Ground-state bootstrap of two capacitively coupled Josephson junctions

Superconducting islands 1 and 2 and the ground, 0, are joined by the junctions 1–0 (area 2) and 1–2. A junction of the default area, 1, has capacitance C and Josephson energy 1, in units of e²/2C. A further capacitance C joins each of 1–0 and 2–0. H = 4nᵀc⁻¹n + V, where c is the capacitance matrix in units of C, nⱼ = −i ∂/∂φⱼ counts Cooper pairs, with no cut-off, and
  V = −2 cos φ₁ − cos(φ₁ − φ₂).
Bound the ground energy E₀ on both sides.

Bounds, including derived ones, are rounded outwards (lower ones down, upper ones up). Gaps and growth factors come from the printed numbers.

Here c = [4, −1; −1, 2], so the charging energy is (8n₁² + 8n₁n₂ + 16n₂²)/7. The ground state is invariant under (φ₁, φ₂) → (−φ₁, −φ₂). For an angle θ, write i[H, θ] = 2κm with [θ, m] = i, and V′ = i[m, V]. The stationarity of m sin tθ is the recursion 2κt⟨m cos tθ m⟩ = ⟨V′ sin tθ⟩ − ½κt³⟨cos tθ⟩. For instance, at t = 1:
  θ = φ₁: κ = 8/7, m = n₁ + 0.5n₂, V′ = 2 sin φ₁ + 0.5 sin(φ₁ − φ₂)
    ⟨m cos θ m⟩ = (28 − 16⟨cos φ₁⟩ + 7⟨cos φ₂⟩ − 28⟨cos 2φ₁⟩ − 7⟨cos(2φ₁ − φ₂)⟩)/64
  θ = φ₁ − φ₂: κ = 16/7, m = 0.25n₁ − 0.75n₂, V′ = 0.5 sin φ₁ + sin(φ₁ − φ₂)
    ⟨m cos θ m⟩ = (14 + 7⟨cos φ₂⟩ − 32⟨cos(φ₁ − φ₂)⟩ − 7⟨cos(2φ₁ − φ₂)⟩ − 14⟨cos(2φ₁ − 2φ₂)⟩)/128

For a real periodic F, H is the local energy ε = (H exp F)/exp F plus a positive form in the operators ∂ⱼ − ∂ⱼF. Take
  F = 0.7 cos φ₁ + 0.3 cos(φ₁ − φ₂)
  ∂₁F = −0.7 sin φ₁ − 0.3 sin(φ₁ − φ₂)
  ∂₂F = 0.3 sin(φ₁ − φ₂)
  ε = (−67 − 210 cos φ₁ − 21 cos φ₂ + 49 cos 2φ₁ − 55 cos(φ₁ − φ₂) + 21 cos(2φ₁ − φ₂) + 18 cos(2φ₁ − 2φ₂))/175
A sum of squares proves ε ≥ −1.6, so E₀ ≥ −1.6. With more harmonics,
  F = 1.01 cos φ₁ + 0.07 cos φ₂ − 0.05 cos 2φ₁ + 0.36 cos(φ₁ − φ₂) − 0.01 cos(2φ₁ − φ₂) − 0.01 cos(2φ₁ − 2φ₂)
  ε = (−13003 − 13356 cos φ₁ − 876 cos φ₂ + 6215 cos 2φ₁ + 1067 cos(φ₁ + φ₂) − 3216 cos(φ₁ − φ₂) + 78 cos 2φ₂ − 2020 cos 3φ₁ − 70 cos(2φ₁ + φ₂) + 2948 cos(2φ₁ − φ₂) + 958 cos(φ₁ − 2φ₂) + 100 cos 4φ₁ − 663 cos(3φ₁ − φ₂) + 978 cos(2φ₁ − 2φ₂) + 30 cos(4φ₁ − φ₂) − 382 cos(3φ₁ − 2φ₂) − 42 cos(2φ₁ − 3φ₂) + 24 cos(4φ₁ − 2φ₂) − 288 cos(3φ₁ − 3φ₂) + 10 cos(4φ₁ − 3φ₂) + 8 cos(4φ₁ − 4φ₂))/17500
Now ε ≥ −1.38, so E₀ ≥ −1.38.

At level L, an operator O combines products of up to L of V's exponentials, and of up to L − 1 with one nⱼ. Every state has ⟨O†O⟩ ≥ 0, and the ground state is stationary and has ⟨O†[H, O]⟩ ≥ 0 too. The least and greatest ⟨H⟩ that they allow bound E₀, by exactly checked semidefinite duals. The gap is from the lower bound to the best trial energy, relative to the energy gained from V, −E₀ ≈ 1.23.

L | operators | lower, from ⟨O†O⟩ alone | lower | upper | gap | seconds
1 | 7 | −1.46 | −1.36 | none | 0.11 | 0.06
2 | 23 | −1.246 | −1.2285 | −0.64 | 0.0021 | 0.1
3 | 51 | −1.2291 | −1.225944 | −0.96 | 1.1×10⁻⁵ | 0.8

Trial states give E₀ ≤ −1.126 (a product state) and E₀ ≤ −1.225930 (all |nⱼ| ≤ 15). The bootstrap's upper bound can't pass about −1.03, the ground energy with n shifted by (0, 0.5), whose commutators are the same. With constraints left out at level 2:

restriction | lower | distance from the best trial energy grows by
no exponential multiplies an nⱼ | −1.259 | ×13
⟨O†[H, O]⟩ ≥ 0 only at level 1, stationarity kept | −1.244 | ×7.0
no product of two exponentials | −1.255 | ×11
no new operator uses φ₁ | −1.318 | ×36
no new operator uses φ₁ − φ₂ | −1.267 | ×16

The constraints bound other means too. The last two columns are uncertified.

mean of | certified at level 2, with ⟨H⟩ ≤ the trial energy | an optimum of ⟨O†O⟩ ≥ 0 at level 1 | product state
cos φ₁ | [0.721, 0.738] | 0.74 | 0.75
cos(φ₁ − φ₂) | [0.376, 0.421] | 0.51 | 0.22
n₁² | [0.430, 0.460] | 0.34 | 0.42
n₁n₂ | [−0.077, −0.061] | −0.061 | 0 within 10⁻⁴
n₂² | [0.078, 0.101] | 0.090 | 0.047

O = −sin φ₁ + 0.3 sin(φ₁ − φ₂) has zero mean, ⟨O[H, O]⟩ ≤ 0.756 and ⟨O²⟩ ≥ 0.366, so E₁ − E₀ ≤ 2.066 (diagonalization gives 1.767). Second-order perturbation theory gives −1.969, which is provably too low. The harmonic approximation min V + ½Σω, with min V ≈ −3 and ω ≈ 1.72, 2.49, gives −0.895, which is provably too high.